Testing whether energies add for a quartic potential in two dimensions

(a) A particle in two dimensions has H = −∇² + V with V = r⁴ + 4r³ + 2r (ħ²/2m = 1). E₀ is its lowest energy. The ground state has no node, so work among radial states. Here ∇²ψ = ψ″ + ψ′/r, with weight r. Let e₁ and e₂ be the corresponding energies with V replaced by V₁ = 4r³ and by V₂ = r⁴ + 2r. Prove or refute the claim E₀ ≥ e₁ + e₂.
(b) As in (a), with V = 4r⁴ + 4r³ + 2r, V₁ = 4r⁴ and V₂ = 4r³ + 2r.

Bounds are rounded outwards (lower ones down, upper ones up). Percentages and bounds on e₁ + e₂ come from the rounded numbers as printed.

(a) Adding the two Hamiltonians counts the kinetic energy twice, so the claim is not automatic. For real W(r), integrating ‖ψ′ + Wψ‖² by parts gives H = A†A + U, with A = d/dr + W and U = V + div W − W², where div W = W′ + W/r (it is enough to treat ψ that vanish near r = 0). As A†A ≥ 0, H ≥ inf U, and a number lies under U if the difference can be written with no negative term.

For V₁. With W = ar, U = 4r³ − a²r² + 2a, and inf U is largest near a = 2.05. For W = 2r,
  div W = 4 and W² = 4r²
  U = 4r³ − 4r² + 4
  U − 17/5 = 4r³ − 4r² + 3/5 = (r − 2/3)²(4r + 4/3) + 1/135 ≥ 0
so e₁ ≥ 17/5 = 3.4.

For V₂. With W = ar, U = r⁴ − a²r² + 2r + 2a, and inf U is largest near a = 1.73. For W = 5r/3,
  div W = 10/3 and W² = 25r²/9
  U = r⁴ − 25r²/9 + 2r + 10/3
  U − 10/3 = r⁴ − 25r²/9 + 2r = r(r − 1)²(r + 2) + 2r²/9 ≥ 0
so e₂ ≥ 10/3 > 3.33.

For V. The state ψ = e^(−a²r²/2) has ⟨rⁿ⁺²⟩/⟨rⁿ⟩ = (n + 2)/(2a²) and ⟨r⟩ = √π/(2a), and kinetic energy a². So ⟨H⟩ = a² + 2/a⁴ + 3√π/a³ + √π/a, which has a minimum near a = 1.67, and a = 5/3 gives E₀ ≤ 25/9 + 162/625 + 81√π/125 + 3√π/5 < 5.25.

So E₀ ≤ 5.25 < 6.73 ≤ e₁ + e₂, and the claim is false. Numerically (uncertified) e₁ ≈ 3.809, e₂ ≈ 3.727 and E₀ ≈ 5.237, so the sum is off by 44% of the zero-point energy.

(b) For V₁. With W = ar, U = 4r⁴ − a²r² + 2a, and inf U is largest near a = 2.00. For W = 2r,
  div W = 4 and W² = 4r²
  U = 4r⁴ − 4r² + 4
  U − 3 = 4r⁴ − 4r² + 1 = 4(r² − 1/2)² ≥ 0
so e₁ ≥ 3.

For V₂. With W = ar, U = 4r³ − a²r² + 2r + 2a, and inf U is largest near a = 2.38. For W = 7r/3,
  div W = 14/3 and W² = 49r²/9
  U = 4r³ − 49r²/9 + 2r + 14/3
  U − 14/3 = 4r³ − 49r²/9 + 2r = 4r(r − 49/72)² + 191r/1296 ≥ 0
so e₂ ≥ 14/3 > 4.66.

For V. The state ψ = e^(−a²r²/2) has ⟨rⁿ⁺²⟩/⟨rⁿ⟩ = (n + 2)/(2a²) and ⟨r⟩ = √π/(2a), and kinetic energy a². So ⟨H⟩ = a² + 8/a⁴ + 3√π/a³ + √π/a, which has a minimum near a = 1.82, and a = 7/4 gives E₀ ≤ 49/16 + 2048/2401 + 192√π/343 + 4√π/7 < 5.93.

So E₀ ≤ 5.93 < 7.66 ≤ e₁ + e₂, and the claim is false. Numerically (uncertified) e₁ ≈ 3.722, e₂ ≈ 4.960 and E₀ ≈ 5.870, so the sum is off by 48% of the zero-point energy.